Proving the ground-state spin of an eight-dot piece of the triangular lattice as the repulsion varies

The dots, with one orbital each, lie on a triangular grid:

 1   2   3   4
   5   6       7   8

The 10 nearest-neighbour bonds are 1–2–3–4, 5–6, 7–8, 1–5, 2–5, 2–6, 3–6 and 4–7. The Hamiltonian is H = −t Σ hᵢⱼ + U Σ nᵢ↑nᵢ↓ + Σ Vᵢⱼnᵢnⱼ, where hᵢⱼ = Σσ (c†ᵢσ cⱼσ + h.c.) hops along a bond. Here t = 1, so energies are in units of t. The last sum has each pair of dots once. At r spacings apart, Vᵢⱼ is 1/r rounded to 0.01.

E(S) is the finite model's lowest energy with 10 electrons and total spin S. Which spin is lowest at each point of 12 ≤ U ≤ 24?

Lower bounds are rounded down, intervals where the spin is proved are rounded inwards, and those that contain a crossing outwards. Percentages come from the printed intervals.

The one-electron levels are −2.988, −1.567, −0.768, 0, 0.591, 1.267, 1.554 and 1.912, so 10 free electrons close a shell below a gap of 0.676. Values on a grid prove nothing in between, but each E is a minimum of functions linear in U, and so is concave. It therefore lies above the chord through any two lower bounds, between their points, and below the straight line ⟨H(U)⟩ of any one trial state, whose slope is that state's number of doubly occupied sites. The lower bounds below come from verified Cholesky factorizations (the numbers of multiplets are 1176 for S = 0 and 1512 for S = 1; 5.6 s in all), and the lines from the lowest state at each point, rounded upwards.

U | E(0) ≥ | line above E(0) | E(1) ≥ | line above E(1) | other spins ≥
12 | 45.0406 | 19.8083 + 2.1028U | 45.1913 | 20.2214 + 2.0809U | 45.3612
16 | 53.3486 | 20.4282 + 2.0576U | 53.4160 | 20.7642 + 2.0408U | 53.5207
20 | 61.5317 | 20.8041 + 2.0364U | 61.5449 | 21.0354 + 2.0255U | 61.6129
24 | 69.6522 | 21.0541 + 2.025U | 69.6290 | 21.2128 + 2.0174U | 69.6723

The lines above E(0) from U = 16 and 20 meet at U ≈ 17.73113, at a height of 56.9118. The nearest rival chord, under E(1), is at 56.9340 there and clears both ends too, so S = 0 on that whole interval. Between U = 20 and 24, the chord under E(1) minus the line 20.8041 + 2.0364U above E(0) goes from 0.0128 to −0.0487, which gives S = 0 from 20 up to 20.83. Between U = 24 and 20, the chord under E(0) minus the line 21.2128 + 2.0174U above E(1) goes from 0.0218 to −0.0291, which gives S = 1 from 24 down to 22.29. The points were chosen one at a time, each near the middle of a long stretch that was still open. Using every interval's chords and the lines from its two ends, they decide this much:

point added | proved | share of the range left open
12 and 24 | S = 0 on (12, 14.25); S = 1 on (23.36, 24) | 76%
20 | S = 0 on (12, 14.54) and (18.36, 20.83); S = 1 on (22.29, 24) | 44%
16 | S = 0 on (12, 20.83); S = 1 on (22.29, 24) | 12%

The singlet and the triplet cross somewhere in 20.83 ≤ U ≤ 22.29. At U = 20 their lines' slopes are 2.0364 and 2.0255, so raising U favours the triplet.